Barta's bound for the Heisenberg model on a 15-site fragment of the square lattice

For 15 spins 1/2, H = Σ Sᵢ·Sⱼ over 20 bonds: the path 7–8–…–11, 1–2, 1–4, 2–3, 2–5, 3–6, 4–5, 4–8, 5–6, 5–9, 6–10, 7–12, 8–13, 10–14, 11–15, 12–13, 14–15. Bound the lowest energy E with total Sᶻ = 1/2, and the step from E to the lowest energy with Sᶻ = 3/2.

Bounds are rounded outwards (lower ones down, upper ones up) unless marked “about”. Errors and the step's range come from the printed bounds.

Rotating the sublattice {1,3,5,8,10,12,15} by π about z (Marshall) makes every exchange element −1/2, so E ≥ min Hψ/ψ for any ψ > 0 on the 6435 configurations with 7 spins down. By Lieb–Mattis the ground state has spin (8 − 7)/2 = 1/2, so E is its energy. If a counts antiparallel bonds, ψ = 1 has Hψ/ψ = 5 − a. As a is at most 20 and averages 20×2×7×8/(15×14) = 32/3, −15 ≤ E ≤ −5.666.

Take ψ = tᵃ with t = 1.29. Exchanging an antiparallel bond's spins adds −½t^(the change in a) to the diagonal energy. The worst configuration at each a:
a | configurations | down spins of the worst | Hψ/ψ
20 | 1 | {1,3,5,8,10,12,15} | −5 − ½(4t⁻² + 4t⁻³ + 4t⁻⁴ + 8t⁻⁵) ≥ −8.976
18 | 12 | {1,3,5,8,11,12,14} | −4 − ½(2 + t⁻¹ + 4t⁻² + 6t⁻³ + 2t⁻⁴ + 3t⁻⁵) ≥ −8.768
17 | 15 | {2,4,6,8,10,12,15} | −3.5 − ½(6t⁻¹ + 8t⁻² + 3t⁻³) ≥ −8.929
16 | 63 | {2,5,6,8,11,12,14} | −3 − ½(3t + 3t⁻¹ + 6t⁻² + 2t⁻³ + 2t⁻⁴) ≥ −8.728
15 | 163 | {1,3,8,9,10,12,15} | −2.5 − ½(t⁵ + 6t⁻¹ + 8t⁻²) ≥ −9.016
14 | 288 | {2,4,5,7,11,13,14} | −2 − ½(2t³ + t + 2 + 3t⁻¹ + 6t⁻²) ≥ −8.758
13 | 684 | {1,3,8…12} | −1.5 − ½(t⁵ + 2t² + t + 5t⁻¹ + 4t⁻²) ≥ −8.736
12 | 888 | {3,4,5,8,9,12,15} | −1 − ½(t⁵ + t³ + 2t + 4 + 2t⁻¹ + 2t⁻²) ≥ −8.526
11 | 1190 | {1,3,7…11} | −0.5 − ½(t⁵ + 4t² + 2t + 4t⁻¹) ≥ −8.455
10 | 1388 | {1,5,6,9,10,11,12} | −½(t⁵ + t⁴ + t³ + t² + 2t + 2 + 2t⁻¹) ≥ −8.142
9 | 807 | {2,5,6,9,10,11,12} | 0.5 − ½(2t⁵ + t⁴ + t² + 2t + 2 + t⁻¹) ≥ −7.967
8 | 526 | {2,3,5,6,7,12,15} | 1 − ½(t⁵ + t⁴ + 3t³ + t² + 2) ≥ −7.223
7 | 271 | {1,2,3,7,11,12,15} | 1.5 − ½(t⁵ + 2t⁴ + 2t³ + 2t²) ≥ −6.867
6 | 92 | {2,3,5,6,7,12,13} | 2 − ½(t⁵ + 3t³ + 2t²) ≥ −4.671
5 | 38 | {1,2,4,5,7,8,9} | 2.5 − ½(2t⁵ + t⁴ + t³ + t²) ≥ −4.363
4 | 9 | {4,5,7,8,9,12,13} | 3 − ½(t⁵ + 3t³) ≥ −2.007
So E ≥ −9.016. Raising t worsens the row a = 15, and lowering it a = 20. Numerically, those values of a hold 18% and 9.7% of the true state's weight.

For comparison, H is the sum of the stars of 2 and 4 bonds around {1,3,5,8,10,12,15}, with the minima −(2 + 2)/4 and −(4 + 2)/4, so E ≥ −4×1 − 3×1.5 = −8.5.

The eigenvector certifies −7.92997 ≤ E ≤ −7.92996. Barta's and Rayleigh's bounds, each optimized, with parameters counted after symmetry and errors relative to that upper end:
  tᵃ (1 parameter): −9.011 (14%) and −7.443 (6.1%)
  a factor per bond and site (16 parameters, 0.1 s): −8.528 (7.5%) and −7.608 (4.1%)
  + pairs at distance 2 (29 parameters, 0.3 s): −8.258 (4.1%) and −7.872 (0.73%)
  + all pairs (43 parameters, 0.6 s): −8.166 (3.0%) and −7.899 (0.39%)
Rayleigh's best t is about 1.448, and at its unrounded value Barta's bound is about −11.9.

With 6 spins down, such functions give [−7.53, −7.227]. So by them alone the step lies between −7.53 + 7.899 = 0.369 and −7.227 + 8.166 = 0.939. That sector's eigenvector certifies [−7.24889, −7.24888], and the two eigenvectors narrow the difference to [0.68107, 0.68109].